Pairing of 11 active spin-½ fermions in momentum shells of a periodic square: quasi-spin bounds

Above three frozen levels, the model keeps five levels at ε = 0, 1, 4, 5, 6 (in model units), with room for 4, 8, 4, 4, 8 time-reversed pairs. Of the 11 spin-½ fermions, one in level 5 stays unpaired (seniority 1), and its fixed energy 6 is left out. With p_j pairs in level j, and S₊ = Σ S_j₊ creating a pair in any state,
H = 2 p₂ + 8 p₃ + 10 p₄ + 12 p₅ − G S₊S₋, G = 0.1.
Bound the lowest energy E in this sector.

Bounds are rounded outwards (lower ones down, upper ones up), and the terms that go into them to the safe side. Gaps come from the printed numbers, unless stated otherwise.

Blocking leaves Ω = 4, 8, 4, 4, 7 places for 5 pairs. The levels are quasi-spins 2, 4, 2, 2, 7/2, with S_j₊S_j₋ = p_j(Ω_j − p_j + 1). The Fermi sea p = (4, 1, 0, 0, 0) gives E ≤ 2 − 0.1·(4·1 + 1·8) = 0.8. The total quasi-spin is ≤ 27/2, so its Casimir gives S₊S₋ ≤ 5·23 = 115 and E ≥ 2 − 0.1·115 = −9.5. The state φ that attains 115 fills each level to 5/27, and has energy (5/27)·172 − 11.5 ≤ 20.352.

Schur complement. The state φ draws 5 of 27 places without replacement, so its energy variance is (5·22/26)·[1696/27 − (172/27)²] ≤ 94.0636. Orthogonal to φ the quasi-spin is ≤ 25/2, so S₊S₋ ≤ 4·22 and H ≥ 2 − 0.1·88 = −6.8. With φ's energy rounded down, the lower root of (20.3518 − E)(−6.8 − E) = 94.0636 gives E ≥ −9.909.

Pair vibrations (RPA). Close the lowest level, with four pairs and energy 0. Let b = S_j₋/√Ω_j above and S_j₊/√Ω_j below. Then b†b is at most the number of excitations and [b, b†] ≤ 1, so Bogoliubov's sum of squares for true bosons, if stable, still bounds H from below. Give the bosons the coupling 0.074, and bound the other 0.026 of G by the Casimir. The modes solve
4/z + 8/(2 − z) + 4/(8 − z) + 4/(10 − z) + 7/(12 − z) = 1/0.074.
At z = 0.9629 the left side is at most 4.15412 + 7.71382 + 0.56842 + 0.44262 + 0.63423 < 1/0.074, so this chemical potential is stable, and the root below that is ≤ 0.6862. Its shift from the closed level gives the zero-point energy, and the extra pair counts at the chemical potential, so E ≥ 0 + 0.9629 − (0.6862 − 0) − 0.026·115 ≥ −2.714.

Cauchy–Schwarz. With weights w = 0.3519, 0.4907, 0.0538, 0.0424, 0.0612 of sum 1, S₊S₋ ≤ Σ S_j₊S_j₋/w_j, so H ≥ Σ f_j(p_j) with convex f_j:
f₁ = −(0.1/0.3519) p(5 − p), increments −1.137, −0.568, 0, 0.568
f₂ = 2 p − (0.1/0.4907) p(9 − p), increments 0.370, 0.777, 1.185, 1.592, 2.000, 2.408, 2.815, 3.223
f₃ = 8 p − (0.1/0.0538) p(5 − p), increments 0.565, 4.283, 8.000, 11.717
f₄ = 10 p − (0.1/0.0424) p(5 − p), increments 0.566, 5.283, 10.000, 14.717
f₅ = 12 p − (0.1/0.0612) p(8 − p), increments 0.562, 3.830, 7.098, 10.366, 13.634, 16.902, 20.170
The 5 smallest increments end at 0.562 (next: 0.565) and give p = (3, 1, 0, 0, 1), so E ≥ −1.7051 + 0.3696 + 0 + 0 + 0.562 ≥ −0.774.

Barta. No off-diagonal element of H is positive, so E is at least the least local energy Hψ/ψ of any ψ > 0. With the amplitude Π x_j^p_j on each placement of the 5 pairs, Hψ/ψ = Σ 2ε_j p_j − G[5 + (Σ p_j/x_j)(Σ (Ω_j − p_j) x_j)]. For x = 1, 0.2866, 0.08554, 0.06934, 0.05831, the five lowest of the 123 fillings p and the highest are
(0, 0, 0, 0, 5): 60 − 0.1·(5 + 85.7486·7.02894) ≥ −0.773
(4, 1, 0, 0, 0): 2 − 0.1·(5 + 7.4892·3.03389) ≥ −0.773
(0, 0, 0, 4, 1): 52 − 0.1·(5 + 74.8365·6.98482) ≥ −0.772
(0, 0, 4, 1, 0): 42 − 0.1·(5 + 61.1835·6.90899) ≥ −0.772
(0, 5, 0, 0, 0): 10 − 0.1·(5 + 17.446·5.88749) ≥ −0.772
(2, 0, 0, 0, 3): 36 − 0.1·(5 + 53.4492·5.14556) ≥ 7.997
So E ≥ −0.773.

The projected BCS state (S₁₊ + 0.22 S₂₊ + 0.039 S₃₊ + 0.031 S₄₊ + 0.025 S₅₊)⁵|blocked⟩/5! has a squared norm of about 0.732, the t⁵ coefficient of (1 + t)⁴ (1 + 0.0484 t)⁸ (1 + 0.001521 t)⁴ (1 + 0.000961 t)⁴ (1 + 0.000625 t)⁷. It has ⟨p⟩ ≈ 3.48, 1.46, 0.0254, 0.0160, 0.0183 and, from unrounded values, Σ 2ε_j⟨p_j⟩ ≤ 3.49746 and ⟨S₊S₋⟩ ≥ 35.70581, so E ≤ 3.49746 − 0.1·35.70581 ≤ −0.0731. Barta's least and greatest local energies Hψ/ψ for a converged ψ > 0 (123 components, 20 ms) give −0.0970 ≤ E ≤ −0.0969, with ⟨p⟩ ≈ 3.51, 1.43, 0.0268, 0.0165, 0.0196. That upper bound is a gain of 0.8969 on the sea, of which this projected state misses 2.7%.

The column G = 0.1 gives the gap from each lower bound above to −0.0969, as a share of that gain. The other two use their own gains, and retuned, unrounded bounds.
method | G = 0.025 | G = 0.1 | G = 0.4 | time
Casimir | 7330% | 1048% | 109% | <1 ms
Schur | 13835% | 1094% | 75% | <1 ms
bosons | 14% | 292% | 46% | 0.1 s
Cauchy–Schwarz | 795% | 75% | 21% | 70 ms
Barta | 278% | 75% | 5.5% | 50 ms